Order of two Bloch levels at k = (1/2, 1/2, 0) in a body-centred tetragonal lattice with space group I4/m

A particle in the infinite continuum has H = −∇² + V, with

V = 2 C₁ − 0.5 C₂
C₁ = cos x cos z + cos y cos z
C₂ = cos(3x + y) + cos(x − 3y)

The coordinates are the phases bᵢ·r of the conventional cell's reciprocal basis, so ∇² = ∂x² + ∂y² + 1.5∂z², with energies in units of ħ²b₁²/2m. Reciprocal vectors G = (h, j, l) have integer entries with h + j + l even, and |G|² = h² + j² + 1.5l².

At Bloch vector k = (1/2, 1/2, 0), sector A is even under (x, y, z) → (−x, −y, z) and (x, y, −z). Sector B is even under (x, y, −z), and odd under (−x, −y, z). Bound their lowest levels, E_A and E_B, and Δ = E_B − E_A.

Bounds are rounded outwards (lower ones down, upper ones up). Percentages and bounds on Δ come from the printed numbers.

Term by term, V ≥ v = −(2×2 + 0.5×2) = −5.

Sector A has symmetrized waves of kinetic energy 0.5, 2, 2.5, …, of which 17 are needed.

function | kinetic energy t | mean square
f₁ = cos(x/2 + y/2) | 0.5 | 1/2
f₂ = cos(x/2 − y/2) cos z | 2 | 1/4
f₃ = cos(3x/2 − y/2) | 2.5 | 1/2
f₄ = cos(x/2 − 3y/2) | 2.5 | 1/2
f₅ = cos(3x/2 + y/2) cos z | 4 | 1/4
f₆ = cos(x/2 + 3y/2) cos z | 4 | 1/4
f₇ = cos(5x/2 + y/2) | 6.5 | 1/2
f₈ = cos(x/2 + y/2) cos 2z | 6.5 | 1/4
f₉ = cos(x/2 − 5y/2) cos z | 8 | 1/4
f₁₀ = cos(3x/2 − y/2) cos 2z | 8.5 | 1/4
f₁₁ = cos(3x/2 − 5y/2) | 8.5 | 1/2
f₁₂ = cos(x/2 − 3y/2) cos 2z | 8.5 | 1/4
f₁₃ = cos(5x/2 + 3y/2) cos z | 10 | 1/4
f₁₄ = cos(x/2 − 7y/2) | 12.5 | 1/2
f₁₅ = cos(7x/2 + y/2) cos z | 14 | 1/4
f₁₆ = cos(7x/2 + 3y/2) | 14.5 | 1/2
f₁₇ = cos(3x/2 − 7y/2) cos z | 16 | 1/4

C₁f₁ = f₂ + (1/2) f₅ + (1/2) f₆
C₂f₁ = (1/2) f₇ + (1/2) f₁₁ + (1/2) f₁₄ + (1/2) f₁₆
Vf₁ = 2 f₂ + f₅ + f₆ − 0.25 f₇ − 0.25 f₁₁ − 0.25 f₁₄ − 0.25 f₁₆
C₁f₂ = (1/2) f₁ + (1/4) f₃ + (1/4) f₄ + (1/2) f₈ + (1/4) f₁₀ + (1/4) f₁₂
C₂f₂ = (1/2) f₉ + (1/2) f₁₃ + (1/2) f₁₅ + (1/2) f₁₇
Vf₂ = f₁ + 0.5 f₃ + 0.5 f₄ + f₈ − 0.25 f₉ + 0.5 f₁₀ + 0.5 f₁₂ − 0.25 f₁₃ − 0.25 f₁₅ − 0.25 f₁₇

So f₁ has energy θ = 0.5, and squared couplings (after normalization) w₂ = 2²/2 = 2, w₅ = 1²/2 = 0.5, w₆ = 1²/2 = 0.5, w₇ = 0.25² = 0.0625, w₁₁ = 0.25² = 0.0625, w₁₄ = 0.25² = 0.0625 and w₁₆ = 0.25² = 0.0625. Orthogonal to f₁ and f₂, H ≥ t + v ≥ 2.5 − 5 = −2.5. So E = −2.78 is a lower bound if the Schur complement of H − E on f₁ and f₂ is nonnegative. Each other function lowers that by at most the product of its couplings over t + v − E, which leaves 1/2 × [[a, b], [b, c]], with
a = 3.28 − 1/1.78 − 0.0625/4.28 − 0.0625/6.28 − 0.0625/10.28 − 0.0625/12.28 ≥ 2.682
c = 2.39 − 0.5/0.28 − 0.5/4.28 − 0.03125/5.78 − 0.25/6.28 − 0.03125/7.78 − 0.03125/11.78 − 0.03125/13.78 ≥ 0.433
b = 1
As a > 0 and ac ≥ b², E_A ≥ −2.78. From above, f₁ + u f₂ has energy (0.5 + 2 u + u²)/(1 + 0.5 u²), and u = −0.85 gives E_A ≤ −0.35.

Sector B starts at t = 0.5, 2, 2.5, …, of which 16 are needed.

function | t | mean square
g₁ = sin(x/2 + y/2) | 0.5 | 1/2
g₂ = sin(3x/2 − y/2) | 2.5 | 1/2
g₃ = sin(3x/2 + y/2) cos z | 4 | 1/4
g₄ = sin(x/2 + 3y/2) cos z | 4 | 1/4
g₅ = sin(3x/2 + 3y/2) | 4.5 | 1/2
g₆ = sin(5x/2 + y/2) | 6.5 | 1/2
g₇ = sin(x/2 + y/2) cos 2z | 6.5 | 1/4
g₈ = sin(3x/2 − y/2) cos 2z | 8.5 | 1/4
g₉ = sin(3x/2 − 5y/2) | 8.5 | 1/2
g₁₀ = sin(3x/2 + 3y/2) cos 2z | 10.5 | 1/4
g₁₁ = sin(5x/2 + y/2) cos 2z | 12.5 | 1/4
g₁₂ = sin(x/2 − 7y/2) | 12.5 | 1/2
g₁₃ = sin(5x/2 − 5y/2) cos z | 14 | 1/4
g₁₄ = sin(x/2 + 7y/2) cos z | 14 | 1/4
g₁₅ = sin(7x/2 + 3y/2) | 14.5 | 1/2
g₁₆ = sin(9x/2 + 3y/2) cos z | 24 | 1/4

C₁g₁ = (1/2) g₃ + (1/2) g₄
C₂g₁ = −(1/2) g₆ + (1/2) g₉ − (1/2) g₁₂ + (1/2) g₁₅
Vg₁ = g₃ + g₄ + 0.25 g₆ − 0.25 g₉ + 0.25 g₁₂ − 0.25 g₁₅
C₁g₃ = (1/4) g₁ + (1/4) g₂ + (1/4) g₅ + (1/4) g₆ + (1/4) g₇ + (1/4) g₈ + (1/4) g₁₀ + (1/4) g₁₁
C₂g₃ = −(1/2) g₃ + (1/2) g₁₃ + (1/2) g₁₄ + (1/2) g₁₆
Vg₃ = 0.5 g₁ + 0.5 g₂ + 0.25 g₃ + 0.5 g₅ + 0.5 g₆ + 0.5 g₇ + 0.5 g₈ + 0.5 g₁₀ + 0.5 g₁₁ − 0.25 g₁₃ − 0.25 g₁₄ − 0.25 g₁₆

Here θ = 0.5, and w₃ = 1²/2 = 0.5, w₄ = 1²/2 = 0.5, w₆ = 0.25² = 0.0625, w₉ = 0.25² = 0.0625, w₁₂ = 0.25² = 0.0625 and w₁₅ = 0.25² = 0.0625. Keeping g₁ and g₃, with E = −3.01 below 2 − 5:
a = 3.51 − 0.5/2.01 − 0.0625/4.51 − 0.0625/6.51 − 0.0625/10.51 − 0.0625/12.51 ≥ 3.226
c = 3.63 − 0.25/0.51 − 0.25/2.51 − 0.375/4.51 − 0.125/6.51 − 0.125/8.51 − 0.125/10.51 − 0.0625/12.01 − 0.03125/22.01 ≥ 2.904
|b| = |0.5 − 0.125/4.51| ≤ 0.473
As a > 0 and ac ≥ b², E_B ≥ −3.01. From above, g₁ + u g₃ has energy (0.5 + u + 2.125 u²)/(1 + 0.5 u²), and u = −0.26 gives E_B ≤ 0.38.

So far −2.66 ≤ Δ ≤ 3.16, which leaves the order open. Now let P project on a sector's n functions of least kinetic energy, listed above or not. Ritz's upper bound ignores the rest. Schur's lower bound keeps the couplings to them, but lowers V to −5 among them. Aronszajn's lowers W = V + 5 ≥ 0 to WP(PWP)⁻¹PW, and also bounds the second level, which Temple's inequality needs.

sector | n | Ritz (upper) | Schur | Aronszajn | Temple | (upper − best lower)/splitting | time
A | 1 | 0.50 | −3.56 | −3.16 | no bound | 361% | 4 ms
A | 4 | −0.45 | −1.86 | −1.61 | no bound | 114% | 4 ms
A | 11 | −0.76 | −0.91 | −0.89 | −1.09 | 13% | 5 ms
A | 25 | −0.828 | −0.845 | −0.844 | −0.905 | 1.6% | 8 ms
A | 57 | −0.83994 | −0.84027 | −0.84026 | −0.84294 | 0.032% | 16 ms
A | 126 | −0.8402162 | −0.8402182 | −0.8402182 | −0.8402507 | 0.00020% | 41 ms
B | 1 | 0.50 | −3.01 | −3.01 | no bound | 346% | 4 ms
B | 4 | 0.50 | −1.61 | −1.37 | no bound | 184% | 4 ms
B | 11 | 0.202 | 0.148 | 0.150 | −0.223 | 5.1% | 5 ms
B | 25 | 0.1801 | 0.1713 | 0.1715 | 0.0745 | 0.85% | 7 ms
B | 57 | 0.17433 | 0.17407 | 0.17408 | 0.16837 | 0.025% | 12 ms
B | 126 | 0.1741265 | 0.1741250 | 0.1741250 | 0.1740594 | 0.00015% | 42 ms

Hence 1.0143412 ≤ Δ ≤ 1.0143447, and A is lower. Among all the levels at this k (uncertified), E_A is band 1 and E_B is band 2.

First-order perturbation theory gives Δ = 0, missing the splitting. Second order gives 0.5 − 2/1.5 − 1/3.5 − 0.0625/6 − 0.0625/8 − 0.0625/12 − 0.0625/14 ≈ −1.147 for A, which is provably too low, by about 30% of |Δ|. For B it gives 0.5 − 1/3.5 − 0.0625/6 − 0.0625/8 − 0.0625/12 − 0.0625/14 ≈ 0.186, which is provably too high, by about 1.2% of |Δ|.

Against E_B ≈ 0.1741, at n = 11 the Ritz value, 0.2012, is 0.0271 too high and the Schur bound, 0.1482, is 0.0259 too low. The omitted part of the state has mean kinetic energy 11 and mean potential −0.6 (uncertified), where the bound assumes −5. Giving every omitted function the least of their kinetic energies, 8, makes the Schur bound 0.1014, which multiplies its error by 2.8.